Raising a lower bound with T1 and T2 operators, a few at a time: two N–O σ bonds of the molecule ON1CO1

The molecule CH₃NO₂ (SMILES ON1CO1, with its heavy atoms numbered from the left). Bond lengths in Å: O1–N 1.40; N–O4 1.42. We keep 4 electrons in 4 atom-centred combinations of RHF/6-31G orbitals, and freeze the other 28. They are 1 = sp(O1→N), 2 = sp(N→O1), 3 = sp(N→O4), 4 = sp(O4→N).

Let a_p and b_p remove an up and a down electron from orbital p, and E_pq = a_p†a_q + b_p†b_q. Then H = Σ h_pq E_pq + ½ Σ (pq|rs) (E_pq E_rs − δ_qr E_ps) is defined by these rounded integrals, with h_pq = h_qp and (pq|rs) = (qp|rs) = (rs|pq). Any others are set to zero. That can drop small repulsion integrals, apart from their mean field, which we add to h. With that and the rounding, this H is only a model of the active space. Energies are in millihartree.
h11 = −1965, h22 = −2214, h33 = −2211, h44 = −1956, h12 = −448, h13 = −31, h14 = −20, h23 = −161, h24 = −34, h34 = −429
(11|11) = 959, (11|22) = 510, (11|33) = 398, (11|44) = 265, (22|22) = 903, (22|33) = 748, (22|44) = 385, (33|33) = 872, (33|44) = 484, (44|44) = 928
(12|12) = 13, (13|13) = 2, (23|23) = 68, (24|24) = 2, (34|34) = 12
(11|12) = 5, (11|13) = −9, (11|23) = 16, (11|24) = 8, (11|34) = −4, (22|12) = 15, (22|13) = 5, (22|23) = 20, (22|24) = 11, (22|34) = −5, (33|12) = −6, (33|13) = 9, (33|23) = 23, (33|24) = 6, (33|34) = 14, (44|12) = −3, (44|13) = 7, (44|14) = −2, (44|23) = 19, (44|24) = −13, (44|34) = 8
(12|23) = 5, (13|23) = −2, (14|23) = 2, (23|24) = −3, (23|34) = 6

E₀ is the lowest energy of this finite-basis H for N↑ = 2 up and N↓ = 2 down electrons. Write u_p = a_p†a_p and d_p = b_p†b_p for the occupations. ⟨H⟩ is linear in the moments, the expectation values of normal-ordered products, which make up the reduced density matrices (RDMs). As H is real, we can take the state to be real, so that a product and its adjoint have the same moment. We also average every state over exchanging up and down, so that ⟨d1⟩ = ⟨u1⟩ and so on. Minimizing ⟨H⟩ over all values of the moments that meet a chosen set of necessary conditions is a semidefinite program, and gives a lower bound (the variational 2-RDM method, or bootstrap).

The N-representability conditions that we impose are:
- Sum rules: ⟨(N↑ − 2)X⟩ = ⟨(N↓ − 2)X⟩ = 0, where X is 1, a_p†a_q or b_p†b_q.
- The square O†O has ⟨O†O⟩ ≥ 0 for every real combination O of the operators in a chosen basis, so that their moment matrix ⟨A†B⟩ is positive semidefinite. It has a block for each way of changing N↑ and N↓, up to exchanging them: a†a (with b†b and 1), a†b, aa, ba, a†a†, a†b†, a and a†. Complete blocks give the P (pair), Q (hole pair) and G (particle–hole) conditions.

For a cubic operator O, the three-body terms cancel in the anticommutator {O†, O} = O†O + OO†, which we take as its square. So ⟨{O†, O}⟩ ≥ 0 is one more condition on the same moments (Erdahl). Cubic operators in the basis get blocks of their own, with entries ⟨{A†, B}⟩. The blocks are a†aa (with b†ba) and b†aa, which if complete give the T2 condition, and aaa and baa, which give T1.

This H is small enough to diagonalize, so we do that first. To make a trial state, we take the main kets of the exact lowest state, and optimize and round their amplitudes. This trial state, which we don't normalize, gives an upper bound. In its kets, pq creates the singlet pair a_p†b_q† + a_q†b_p†, and pp creates a_p†b_p†.
ψ = 500|12 34⟩ + 457|12 44⟩ + 454|11 34⟩ + 383|11 44⟩ + 343|22 44⟩ + 336|22 34⟩ + 333|11 33⟩ + 329|12 33⟩ + 205|22 33⟩ − 43|14 22⟩ − 41|14 33⟩ + 33|11 24⟩ + 29|13 44⟩ − 25|24 33⟩ − 24|13 22⟩ + 19|11 23⟩ + 18|23 44⟩ + 14|14 23⟩ − 10|33 44⟩ − 8|11 22⟩
Its energy is U ≈ −6971.362, and its correlation energy, counted from the determinant of its most occupied natural orbitals, is 52. The orbitals hold 1.11, 0.89, 0.88 and 1.12 electrons. By the gap we mean U minus the lower bound, and by a gain or loss a rise or fall of the lower bound. We also use E₀ to judge our progress and decide when to stop.

We start with every linear and quadratic operator in the basis. The bound is then −6972.405.

At each step we look for single operators or small groups that would rule out the current minimizer, and shortlist them, mainly by cheap estimates that use ψ. We try each candidate by solving again, and keep the one that raises the bound most per operator. Those that we show or work through are picked afterwards: the winner, and a sample that favours large gains and violations. Choices are made before rounding, and ties or very near ties are broken arbitrarily. Gains, losses and computed bounds follow from the rounded gaps, so a very small gain or loss shows as zero. Moments, matrix entries, weights and other diagnostics are each rounded from unrounded values, so they can disagree in the last digits, or show as zero when small. Numbers are computed in floating point unless they are called proved. Proved bounds are rounded outwards, and the windows between them come from the printed numbers, as do percentages. By the minimizer we mean the optimal moments, taken near their analytic centre if they aren't unique.

The dual solution is a certificate: it writes ⟨H⟩ as the bound plus nonnegative terms, such as weighted squares. A term's slack is its value in ψ, so the slacks add up to the gap and show where the bound, or ψ, falls short. In a tight certificate, an operator's square can therefore have a large weight only if the operator nearly annihilates ψ. A certificate's split into squares isn't unique, so squares that we quote in different places can come from different splits. In tables, O combines the new operators, and perhaps some already in the basis, so that its square has a negative average at the minimizer.

Step 1. The gap is 1.043. We try 24 candidates, and show 10.
Slack in each block or other part of the certificate, leaving out any that rounds to zero: a†a 0.67, a†b 0.24, aa 0.01, ba 0.03, a†a† 0.01, a†b† 0.08.
Terms with most slack, taking at most one from each block: the square of u2 + d2 + 0.97 u1 − 1.99 + … with weight 472 has 0.31; the square of a2†b2 − 0.76 a3†b3 + 0.47 a1†b2 − 0.45 a4†b3 + … with weight 258 has 0.17.
The off-diagonal moments that lower the minimizer's energy most, relative to ψ, are ⟨a2†b3†b2a3⟩ = −0.010 (−0.005 in ψ; coefficient 136 in ⟨H⟩, counting every term with this moment), ⟨a2†b2†b3a3⟩ = −0.0040 (−0.0010 in ψ; coefficient 136 in ⟨H⟩) and ⟨d3a2†a3⟩ = 0.0147 (0.0156 in ψ; coefficient 92 in ⟨H⟩).
add | O | ⟨{O†, O}⟩ | in ψ | gain
b1†a3a1, b1†a4a2, b4†a2a1, b4†a3a2, b4†a4a3 | b4†a4a3 + 0.6 b4†a2a1 + 0.3 b1†a3a1 − 0.3 b1†a4a2 − 0.14 b4†a3a2 | −0.0014 | 0.00046 | 0.347
b1†a3a1, b2†a2a1, b2†a4a3, b3†a3a1, b3†a4a2 | b2†a2a1 + 0.5 b2†a4a3 − 0.3 b3†a3a1 + 0.3 b3†a4a2 + 0.1 b1†a3a1 | −0.0013 | 0.00064 | 0.424
b1†a3a1, b2†a2a1, b3†a3a1, b3†a4a2 | b2†a2a1 + 0.27 b3†a4a2 − 0.25 b3†a3a1 + 0.05 b1†a3a1 | −0.00092 | 0.00031 | 0.263
b2†a4a2, b3†a4a3, b4†a4a2 | b3†a4a3 + 0.05 b4†a4a2 − 0.03 b2†a4a2 | −0.00040 | 0.00016 | 0.195
b3†a4a3, b4†a4a2 | b3†a4a3 + 0.05 b4†a4a2 | −0.00011 | 0.00016 | 0.032
b2a2a1, b3a3a1, b1a4a2, b3a4a2, b2a4a3 | b2a4a3 + 0.5 b2a2a1 − 0.3 b3a3a1 + 0.3 b3a4a2 − 0.1 b1a4a2 | −0.0013 | 0.00064 | 0.424
b3a2a1, b2a3a1, b4a3a1, b1a4a1, b1a4a2 | b3a2a1 − 0.15 b1a4a1 + 0.14 b2a3a1 − 0.06 b4a3a1 + 0.04 b1a4a2 | −0.00071 | 0.00015 | 0.306
b3a2a1, b4a3a1, b1a3a2 | b3a2a1 − 0.05 b4a3a1 + 0.03 b1a3a2 | −0.00038 | 0.00016 | 0.189
b4a2a1, b1a3a1, b4a4a1, b1a4a2, b4a4a3 | b4a2a1 + 0.6 b4a4a3 + 0.3 b1a3a1 − 0.3 b1a4a2 − 0.14 b4a4a1 | −0.0014 | 0.00046 | 0.347
b3a3a1, b1a4a2, b3a4a2, b2a4a3 | b2a4a3 − 0.27 b3a3a1 + 0.25 b3a4a2 − 0.05 b1a4a2 | −0.00092 | 0.00031 | 0.263
We keep b1†a3a1, b2†a2a1, b2†a4a3, b3†a3a1 and b3†a4a2. To see why b2†a2a1 and b1†a3a1 go together, note that b2†a2a1|11 24⟩ = −b1†a3a1|12 34⟩. These kets have amplitudes 33 and 500 in ψ, so they cancel in b2†a2a1 + 0.066 b1†a3a1. Its square averages to 0.00023 in ψ, against 0.0010 for b2†a2a1 alone. The new certificate has b1†a3a1 in the square of b2†a2a1 + 0.58 b2†a4a3 + 0.18 b3†a4a2 − 0.17 b3†a3a1 + 0.09 b1†a3a1, with weight 608, and its cross terms with b1†a3a1 supply 20 of the coefficient 36 of ⟨d3a1†a3⟩ in ⟨H⟩.

Step 2. The gap is 0.619. We try 25 candidates, and show 7.
Slack by part: a†a 0.35, a†b 0.06, aa 0.01, ba 0.07, a†a† 0.01, a†b† 0.08, b†aa 0.04.
Terms with most slack: the square of u4 + d4 − 0.47 a4†a3 − 0.47 b4†b3 + … with weight 359 has 0.12; the square of a1†b2 + 0.96 a4†b3 + 0.9 a2†b1 + 0.88 a3†b4 + … with weight 26 has 0.05.
(a) The minimizer has ⟨u2d4⟩ = 0.2611 (0.2590 in ψ). For A = b2†a4a3, B = b2†a2a1, C = b2†a4a1 and D = b3†a3a1,
⟨{A†, A}⟩ = ⟨u2⟩ − ⟨u2d3⟩ − ⟨u2d4⟩ + ⟨u3u4⟩ = 0.00186
⟨{A†, B}⟩ = ⟨a1†a2†a4a3⟩ = 0.00128, ⟨{B†, B}⟩ = ⟨u2⟩ + ⟨u1u2⟩ − ⟨u1d2⟩ − ⟨u2d2⟩ = 0.00104
⟨{A†, C}⟩ = ⟨u4a1†a3⟩ − ⟨d2a1†a3⟩ = 0.01841, ⟨{B†, C}⟩ = ⟨u1a2†a4⟩ − ⟨d2a2†a4⟩ = 0.01277, ⟨{C†, C}⟩ = ⟨u2⟩ + ⟨u1u4⟩ − ⟨u1d2⟩ − ⟨u2d4⟩ = 0.1884
⟨{A†, D}⟩ = ⟨a1†b2†b3a4⟩ = 0.0047, ⟨{B†, D}⟩ = −⟨a2†b3†b2a3⟩ = 0.0053, ⟨{C†, D}⟩ = −⟨a2†b3†b4a3⟩ = −0.016, ⟨{D†, D}⟩ = ⟨u3⟩ + ⟨u1u3⟩ − ⟨u1d3⟩ − ⟨u3d3⟩ = 0.294
So O = A + 0.6B − 0.14C − 0.04D has ⟨{O†, O}⟩ = −0.00018, against 0.00030 in ψ.
Adding b2†a4a1 gains 0.096.
(b) The minimizer has ⟨u2d4⟩ = 0.2611 (0.2590 in ψ). For A = b4†a2a1, B = b2†a2a1 and C = b3†a3a1,
⟨{A†, A}⟩ = ⟨u4⟩ + ⟨u1u2⟩ − ⟨u1d4⟩ − ⟨u2d4⟩ = 0.00083
⟨{A†, B}⟩ = ⟨a2†a4⟩ − ⟨d1a2†a4⟩ − ⟨d2a2†a4⟩ = 0.00027, ⟨{B†, B}⟩ = ⟨u2⟩ + ⟨u1u2⟩ − ⟨u1d2⟩ − ⟨u2d2⟩ = 0.0010
⟨{A†, C}⟩ = −⟨a2†b3†b4a3⟩ = −0.0159, ⟨{B†, C}⟩ = −⟨a2†b3†b2a3⟩ = 0.0053, ⟨{C†, C}⟩ = ⟨u3⟩ + ⟨u1u3⟩ − ⟨u1d3⟩ − ⟨u3d3⟩ = 0.29
So O = A − 0.5B + 0.06C has ⟨{O†, O}⟩ = −0.00037, against 0.00016 in ψ.
Adding b4†a2a1 gains 0.093.
Gains from other candidates: b1†a3a2 → 0.036; b2†a4a1 and b4†a4a1 → 0.136; b4†a4a1 → 0.052; b4†a4a3 → 0.031; b3a4a2 and b4a4a3 → 0.003.
We keep b2†a4a1, which takes two electrons from sp(O1→N) and sp(O4→N) and puts one into sp(N→O1). Note that b2†a2a1|11 24⟩ = b2†a4a1|11 44⟩. These kets have amplitudes 33 and 383 in ψ, so they cancel in b2†a2a1 − 0.086 b2†a4a1. Its square averages to 0.00041 in ψ, against 0.0010 for b2†a2a1 alone. The new certificate has b2†a4a1 in the square of b2†a2a1 + 0.64 b2†a4a3 − 0.16 b3†a3a1 + 0.15 b3†a4a2 − 0.05 b2†a4a1 + …, with weight 666, and its cross terms with b2†a4a1 supply 11 of the coefficient 20 of ⟨a1†b3†b2a2⟩ in ⟨H⟩.

Step 3. The gap is 0.523. We try 23 candidates, and show 7.
The minimizer has ⟨u1d3⟩ = 0.2549 (0.2536 in ψ) and ⟨d2a1†a3⟩ = 0.00067 (0.00041 in ψ; coefficient 20 in ⟨H⟩). For A = b2†a2a1, B = b2†a3a2, C = b1†a3a1 and D = b3†a3a1,
⟨{A†, A}⟩ = ⟨u2⟩ + ⟨u1u2⟩ − ⟨u1d2⟩ − ⟨u2d2⟩ = 0.00109
⟨{A†, B}⟩ = −⟨u2a1†a3⟩ + ⟨d2a1†a3⟩ = 0.01628, ⟨{B†, B}⟩ = ⟨u2⟩ + ⟨u2u3⟩ − ⟨u2d2⟩ − ⟨u2d3⟩ = 0.30785
⟨{A†, C}⟩ = −⟨a1†b2†b3a2⟩ = −0.01593, ⟨{B†, C}⟩ = −⟨a1†b2†b1a2⟩ = −0.30013, ⟨{C†, C}⟩ = ⟨u1⟩ + ⟨u1u3⟩ − ⟨u1d1⟩ − ⟨u1d3⟩ = 0.29435
⟨{A†, D}⟩ = −⟨a2†b3†b2a3⟩ = 0.0066, ⟨{B†, D}⟩ = −⟨a1†b2†b3a2⟩ = −0.0159, ⟨{C†, D}⟩ = ⟨a1†a3⟩ − ⟨d1a1†a3⟩ − ⟨d3a1†a3⟩ = −0.0070, ⟨{D†, D}⟩ = ⟨u3⟩ + ⟨u1u3⟩ − ⟨u1d3⟩ − ⟨u3d3⟩ = 0.294
So O = A − 0.8B − 0.76C − 0.1D has ⟨{O†, O}⟩ = −0.00065, against 0.00022 in ψ.
Adding b2†a3a2 gains 0.035.
Other candidates:
add | O | ⟨{O†, O}⟩ | in ψ | gain
b1†a4a1 | b2†a4a3 − 0.14 b2†a4a1 − 0.03 b1†a3a1 − 0.02 b1†a4a1 − 0.02 b3†a3a1 | −0.000051 | 0.000047 | 0.016
b2†a3a1, b3†a3a2, b4†a3a2 | b2†a4a3 − 0.5 b3†a4a2 − 0.5 b4†a3a2 − 0.15 b2†a4a1 + 0.11 b3†a3a2 + 0.03 b2†a3a1 | −0.00072 | 0.00027 | 0.175
b2†a4a2 | b2†a4a3 − 0.6 b2†a2a1 − 0.14 b2†a4a1 − 0.06 b1†a3a1 + 0.03 b2†a4a2 | −0.000076 | 0.000022 | 0.017
b3†a3a2, b4†a3a2 | b2†a4a3 − 0.45 b4†a3a2 − 0.43 b3†a4a2 − 0.14 b2†a4a1 + 0.1 b3†a3a2 | −0.00056 | 0.00032 | 0.112
b4†a2a1 | b4†a2a1 − 0.7 b2†a2a1 + 0.07 b3†a3a1 + 0.04 b2†a4a1 | −0.00018 | 0.000090 | 0.036
b4†a3a2 | b2†a4a3 − 0.1 b2†a4a1 − 0.06 b3†a3a1 − 0.06 b4†a3a2 | −0.000050 | 0.00013 | 0.039
We keep b2†a3a1, b3†a3a2 and b4†a3a2. The new certificate has b3†a3a2 in the square of b3†a4a2 + 0.76 b4†a3a2 − 0.38 b2†a4a3 − 0.24 b3†a3a1 − 0.19 b3†a3a2 + …, with weight 208, and its cross terms with b3†a3a2 supply −19 of the coefficient −24 of ⟨d3a1†a2⟩ in ⟨H⟩.

Step 4. The gap is 0.348. We try 23 candidates, and show 9.
(a) For A = b3†a3a1, B = b4†a4a1, C = b3†a4a2 and D = b1†a3a1,
⟨{A†, A}⟩ = ⟨u3⟩ + ⟨u1u3⟩ − ⟨u1d3⟩ − ⟨u3d3⟩ = 0.29470
⟨{A†, B}⟩ = −⟨a3†b4†b3a4⟩ = −0.300689, ⟨{B†, B}⟩ = ⟨u4⟩ + ⟨u1u4⟩ − ⟨u1d4⟩ − ⟨u4d4⟩ = 0.30748
⟨{A†, C}⟩ = ⟨a1†a3†a4a2⟩ = 0.24246, ⟨{B†, C}⟩ = −⟨a1†b3†b4a2⟩ = −0.24631, ⟨{C†, C}⟩ = ⟨u3⟩ + ⟨u2u4⟩ − ⟨u2d3⟩ − ⟨u3d4⟩ = 0.206
⟨{A†, D}⟩ = ⟨a1†a3⟩ − ⟨d1a1†a3⟩ − ⟨d3a1†a3⟩ = −0.0073, ⟨{B†, D}⟩ = −⟨a1†b4†b3a4⟩ = 0.0230, ⟨{C†, D}⟩ = 0, ⟨{D†, D}⟩ = ⟨u1⟩ + ⟨u1u3⟩ − ⟨u1d1⟩ − ⟨u1d3⟩ = 0.295
So O = A + 0.9B − 0.1C − 0.05D has ⟨{O†, O}⟩ = −0.00018, against 0.000051 in ψ.
Adding b4†a4a1 gains 0.065.
(b) The minimizer has ⟨u2d4⟩ = 0.2603 (0.2590 in ψ). For A = b4†a2a1, B = b2†a2a1 and C = b3†a3a1,
⟨{A†, A}⟩ = ⟨u4⟩ + ⟨u1u2⟩ − ⟨u1d4⟩ − ⟨u2d4⟩ = 0.00076
⟨{A†, B}⟩ = ⟨a2†a4⟩ − ⟨d1a2†a4⟩ − ⟨d2a2†a4⟩ = 0.00004, ⟨{B†, B}⟩ = ⟨u2⟩ + ⟨u1u2⟩ − ⟨u1d2⟩ − ⟨u2d2⟩ = 0.0011
⟨{A†, C}⟩ = −⟨a2†b3†b4a3⟩ = −0.0151, ⟨{B†, C}⟩ = −⟨a2†b3†b2a3⟩ = 0.0058, ⟨{C†, C}⟩ = ⟨u3⟩ + ⟨u1u3⟩ − ⟨u1d3⟩ − ⟨u3d3⟩ = 0.295
So O = A − 0.3B + 0.06C has ⟨{O†, O}⟩ = −0.00012, against 0.000070 in ψ.
Adding b4†a2a1 gains 0.089.
Gains from other candidates: b1†a4a1, b1†a4a2 and b4†a2a1 → 0.117; b1†a4a2 → 0.008; b2†a3a2 → 0.056; b4†a3a1 → 0.009; b4†a4a2 → 0.004; b4†a4a3 → 0.026; b2a3a1, b4a3a1 and b1a3a2 → 0.015.
We keep b4†a2a1, which takes two electrons from sp(O1→N) and sp(N→O1) and puts one into sp(O4→N). Note that b4†a2a1|13 22⟩ = b3†a3a1|12 34⟩. These kets have amplitudes −24 and 500 in ψ, so they cancel in b4†a2a1 + 0.048 b3†a3a1. Its square averages to 0.000078 in ψ, against 0.00085 for b4†a2a1 alone. The new certificate has b4†a2a1 in the square of b4†a2a1 + 0.29 b2†a4a3 − 0.11 b2†a2a1 + 0.07 b3†a3a1 + 0.009 b4†a3a2 + …, with weight 947, and its cross terms with b4†a2a1 supply 17 of the coefficient 28 of ⟨d4a1†a3⟩ in ⟨H⟩.

Step 5. The gap is 0.259. We try 22 candidates, and show 6.
add | O | ⟨{O†, O}⟩ | in ψ | gain
b1†a2a1 | b2†a2a1 − 0.5 b1†a2a1 + 0.15 b3†a4a2 − 0.14 b3†a3a1 − 0.06 b2†a3a1 + 0.05 b1†a3a1 | −0.000074 | 0.000079 | 0.008
b1†a4a3 | b1†a4a3 + 0.9 b2†a4a3 − 0.1 b2†a4a1 + 0.08 b2†a3a1 − 0.08 b3†a4a2 − 0.06 b4†a3a2 | −0.00013 | 0.00019 | 0.017
b2†a3a2 | b2†a2a1 − 0.84 b2†a3a2 − 0.8 b1†a3a1 − 0.1 b3†a3a1 | −0.00041 | 0.00019 | 0.041
b3†a2a1 | b4†a2a1 − 0.5 b3†a2a1 + 0.4 b2†a4a3 + 0.05 b3†a3a1 + 0.04 b1†a3a1 + 0.03 b3†a3a2 | −0.000056 | 0.000049 | 0.020
b4†a4a1 | b4†a4a1 + 0.88 b3†a3a1 + 0.7 b3†a4a2 + 0.6 b4†a3a2 − 0.15 b3†a3a2 − 0.1 b1†a3a1 | −0.00040 | 0.000083 | 0.034
b4†a4a2 | b4†a4a2 + 0.98 b3†a3a2 − 0.9 b2†a2a1 + 0.5 b2†a4a3 + 0.1 b2†a3a1 | −0.00022 | 0.00028 | 0.002
We keep b2†a3a2, which takes two electrons from sp(N→O1) and sp(N→O4) and puts one into sp(N→O1). Note that (b1†a3a1)†|12 34⟩ = −(b2†a3a2)†|12 34⟩ and (b1†a3a1)†|14 23⟩ = (b2†a3a2)†|12 34⟩. In ψ, |12 34⟩ and |14 23⟩ have amplitudes 500 and 14, so they cancel in the adjoint of b1†a3a1 + 0.97 b2†a3a2. Its square averages to 0.0020 in ψ, against 0.30 for b1†a3a1 alone. The new certificate has b2†a3a2 in the square of b1†a3a1 + 0.91 b2†a3a2 + 0.26 b4†a2a1 − 0.25 b2†a4a3 + …, with weight 240.

Step 6. The gap is 0.218. We try 16 candidates, and show 5.
Terms with most slack: the square of u1 + d1 + 0.65 u4 − 1.69 + … with weight 504 has 0.08.
add | O | ⟨{O†, O}⟩ | in ψ | gain
b1†a3a2, b1†a4a2 | b4†a2a1 − 0.85 b1†a4a2 − 0.55 b2†a4a1 + 0.35 b2†a3a1 − 0.34 b2†a3a2 + 0.22 b1†a3a2 | −0.00020 | 0.00023 | 0.056
b1†a4a2 | b4†a2a1 + 0.8 b2†a2a1 − 0.64 b1†a4a2 − 0.4 b2†a4a1 − 0.28 b2†a3a2 + 0.1 b2†a3a1 | −0.00025 | 0.00018 | 0.022
b1†a4a3 | b2†a4a3 + 0.7 b1†a4a3 − 0.11 b2†a4a1 + 0.06 b2†a3a1 − 0.05 b3†a3a1 − 0.04 b4†a3a2 | −0.000083 | 0.000080 | 0.023
b3†a4a3 | b3†a4a2 + 0.8 b2†a4a3 − 0.8 b3†a4a3 + 0.67 b4†a3a2 − 0.33 b3†a3a1 − 0.13 b3†a3a2 | −0.00016 | 0.00011 | 0.006
b4†a4a1 | b3†a3a1 + 0.93 b4†a4a1 + 0.66 b2†a3a2 + 0.62 b1†a3a1 | −0.00013 | 0.000052 | 0.019
We keep b1†a3a2 and b1†a4a2.

Step 7. The gap is 0.162. We try 16 candidates, and show 5.
add | O | ⟨{O†, O}⟩ | in ψ | gain
b1†a4a1 | b1†a4a2 + 0.74 b2†a4a1 + 0.27 b2†a3a2 + 0.2 b1†a4a1 − 0.05 b1†a3a2 + 0.05 b3†a3a1 | −0.000071 | 0.000015 | 0.033
b2†a4a2 | b1†a4a2 + 0.75 b2†a4a1 + 0.26 b2†a3a2 − 0.24 b2†a4a2 + 0.09 b2†a3a1 + 0.05 b3†a3a1 | −0.000056 | 0.000032 | 0.036
b3†a4a1, b4†a3a1 | b4†a3a1 + 0.75 b3†a4a1 − 0.28 b3†a3a1 + 0.26 b3†a3a2 + 0.11 b3†a4a2 + 0.06 b2†a3a1 | −0.000056 | 0.00011 | 0.068
b3†a4a1, b4†a3a1, b4†a4a1 | b3†a3a1 + 0.95 b4†a4a1 + 0.9 b2†a2a1 − 0.26 b4†a3a1 − 0.19 b3†a4a1 − 0.07 b3†a3a2 | −0.000090 | 0.000061 | 0.076
b4†a4a1 | b3†a3a1 + 0.93 b4†a4a1 + 0.64 b2†a3a2 + 0.62 b1†a3a1 + 0.03 b2†a4a1 | −0.000074 | 0.000028 | 0.013
We keep b2†a4a2, which takes two electrons from sp(N→O1) and sp(O4→N) and puts one into sp(N→O1).

Step 8. The gap is 0.126. We try 15 candidates, and show 4.
Slack by part: a†a 0.089, a†b 0.015, ba 0.008, a†b† 0.005, b†aa 0.009.
Terms with most slack: the square of u4 + d4 + 0.92 u1 − 2.47 + … with weight 471 has 0.069.
add | O | ⟨{O†, O}⟩ | in ψ | gain
b3†a4a1 | (no short one found with round coefficients and a sizeable violation) | – | – | 0.019
b3†a4a1, b4†a3a1, b4†a4a1 | b3†a3a1 + 0.94 b4†a4a1 + 0.9 b2†a2a1 − 0.28 b4†a3a1 − 0.21 b3†a4a1 − 0.07 b3†a3a2 | −0.000093 | 0.000080 | 0.055
b3†a4a1, b4†a4a2 | b3†a4a2 + 0.73 b4†a3a2 − 0.29 b3†a3a1 + 0.25 b4†a4a2 + 0.08 b2†a4a1 + 0.08 b3†a4a1 | −0.000063 | 0.000057 | 0.034
b4†a3a1, b4†a4a2 | b3†a4a2 + 0.74 b4†a3a2 + 0.28 b4†a4a2 − 0.26 b3†a3a1 − 0.11 b4†a3a1 + 0.08 b2†a4a1 | −0.000056 | 0.000062 | 0.029
We keep b3†a4a1, which takes two electrons from sp(O1→N) and sp(O4→N) and puts one into sp(N→O4).

Step 9. The gap is 0.107. We try 9 candidates, and show 2.
add | O | ⟨{O†, O}⟩ | in ψ | gain
b3†a2a1 | b3†a2a1 − 0.25 b1†a3a2 − 0.25 b2†a3a1 − 0.13 b3†a4a1 − 0.06 b1†a3a1 + 0.02 b3†a4a2 | −0.000036 | 0.000010 | 0.008
b4†a3a1 | (no short one found with round coefficients and a sizeable violation) | – | – | 0.019
We keep b4†a3a1, which takes two electrons from sp(O1→N) and sp(N→O4) and puts one into sp(O4→N). The new certificate has b4†a3a1 in the square of b4†a3a1 + 0.83 b3†a4a1 + 0.56 b2†a3a1 + 0.54 b3†a4a2 + …, with weight 161.

Step 10. The gap is 0.088. We try 10 candidates, and show 2.
add | O | ⟨{O†, O}⟩ | in ψ | gain
b3†a2a1 | b3†a2a1 + 0.7 b2†a2a1 − 0.18 b2†a3a1 − 0.17 b1†a3a2 − 0.12 b3†a4a1 | −0.000037 | 0.000059 | 0.013
b4†a4a1 | (no short one found with round coefficients and a sizeable violation) | – | – | 0.017
We keep b4†a4a1, which takes two electrons from sp(O1→N) and sp(O4→N) and puts one into sp(O4→N). Note that b3†a3a1|12 34⟩ = −b4†a4a1|12 34⟩ and b3†a3a1|14 23⟩ = b4†a4a1|12 34⟩. In ψ, |12 34⟩ and |14 23⟩ have amplitudes 500 and 14, so they cancel in b3†a3a1 + 0.97 b4†a4a1. Its square averages to 0.0010 in ψ, against 0.30 for b3†a3a1 alone. The new certificate has b4†a4a1 in the square of b3†a3a1 + 0.97 b4†a4a1 + 0.64 b4†a2a1 − 0.21 b2†a4a1 + …, with weight 282, and its cross terms with b4†a4a1 supply −116 of the coefficient −136 of ⟨a2†a4⟩ in ⟨H⟩.

Step 11. The gap is 0.071. We try 8 candidates, and show 1.
Terms with most slack: the square of u4 + d4 + 0.86 u1 − 1.69 + … with weight 153 has 0.037.
add | O | ⟨{O†, O}⟩ | in ψ | gain
b1†a4a1 | (no short one found with round coefficients and a sizeable violation) | – | – | 0.007
We keep b1†a4a1, which takes two electrons from sp(O1→N) and sp(O4→N) and puts one into sp(O1→N). The new certificate has b1†a4a1 in the square of b2†a4a2 + 0.99 b1†a4a1 + 0.91 b1†a3a1 + 0.85 b4†a3a1 + …, with weight 80.

With 18 operators added, the bound is −6971.426 and the gap is 0.064. We stop here, because little is left to gain in this way.

Gains from completing one block: a†aa → 0.062; b†aa → 0.004; aaa → 0.000; baa → 0.004.
Completing every cubic block would leave a gap of 0.002.

To see which of the first 10 choices still matter, we take each out of the final basis in turn:
operators | gain when added | loss if removed now
b1†a3a1, b2†a2a1, b2†a4a3, b3†a3a1, b3†a4a2 | 0.424 | 0.253
b2†a4a1 | 0.096 | 0.025
b2†a3a1, b3†a3a2, b4†a3a2 | 0.175 | 0.130
b4†a2a1 | 0.089 | 0.036
b2†a3a2 | 0.041 | 0.021
b1†a3a2, b1†a4a2 | 0.056 | 0.055
b2†a4a2 | 0.036 | 0.004
b3†a4a1 | 0.019 | 0.029
b4†a3a1 | 0.019 | 0.025
b4†a4a1 | 0.017 | 0.009

A cheaper search takes the candidate with the highest score per operator at each step, without trying the others. Let −v be the lowest eigenvalue that the candidate's block would have at the minimizer, and s the average in ψ of that eigenvector's square. From the same start, each score picks up to 13 operators, and stops sooner if it finds no candidate that fits. These are its picks, and the gap after each:
By the violation v: b2†a3a1, b2†a4a2, b3†a4a3 and b4†a4a2 → 0.764; b3†a2a1 → 0.614; b1†a4a3 → 0.522; b3†a3a2 → 0.464; b3†a4a1, b4†a3a1 and b4†a4a1 → 0.313; b1†a2a1 → 0.245; b4†a2a1 → 0.225; b1†a4a1 → 0.201.
By the relative violation v/(v + s): b1†a4a1, b3†a4a3 and b4†a4a2 → 0.854; b3†a3a2 → 0.812; b2†a4a2 → 0.785; b1†a2a1 → 0.656; b1†a4a3 → 0.517; b2†a3a1 → 0.490; b4†a3a1 → 0.461; b2†a3a2 → 0.407; b1†a3a2 → 0.237; b3†a2a1 → 0.197; b4†a4a1 → 0.174.
By their product v²/(v + s): b2†a3a1, b2†a4a2, b3†a4a3 and b4†a4a2 → 0.764; b3†a2a1 → 0.614; b1†a4a3 → 0.522; b3†a3a2 → 0.464; b3†a4a1, b4†a3a1 and b4†a4a1 → 0.313; b1†a2a1 → 0.245; b4†a2a1 → 0.225; b1†a4a1 → 0.201.
The search above, which also tried larger groups, left 0.162 after 13 operators.

The sum-of-squares certificate for the conditions that we chose, rounded to rational numbers and verified in exact arithmetic, proves E₀ ≥ −6971.427. These are some of its main squares:
weight | operator | slack
1039 | b2†a2a1 − 0.21 b4†a2a1 + 0.14 b1†a4a2 − 0.14 b3†a3a1 + … | 0.001
624 | b2†a4a3 + 0.56 b4†a2a1 − 0.35 b2†a4a1 − 0.33 b1†a4a2 + … | 0.0003
286 | b4†a2a1 + 0.75 b3†a4a2 + 0.6 b4†a3a2 + 0.53 b1†a4a2 + … | 0.001
207 | b3†a3a1 + 0.72 b4†a4a1 − 0.64 b3†a4a2 − 0.55 b1†a4a2 + … | 0.001
186 | b2†a3a1 + 0.95 b4†a3a1 + 0.83 b3†a4a1 + 0.78 b1†a3a2 + … | 0.001
171 | b1†a3a1 + 0.81 b2†a3a2 + 0.58 b2†a4a2 + 0.46 b1†a4a1 + … | 0.0003

With the trial state, we have proved −6971.427 ≤ E₀ ≤ −6971.362, a window of 0.065, or 0.13% of ψ's correlation energy. Our earlier diagonalization gave E₀ ≈ −6971.364, so the lower bound is off by 0.063 and the upper by 0.002.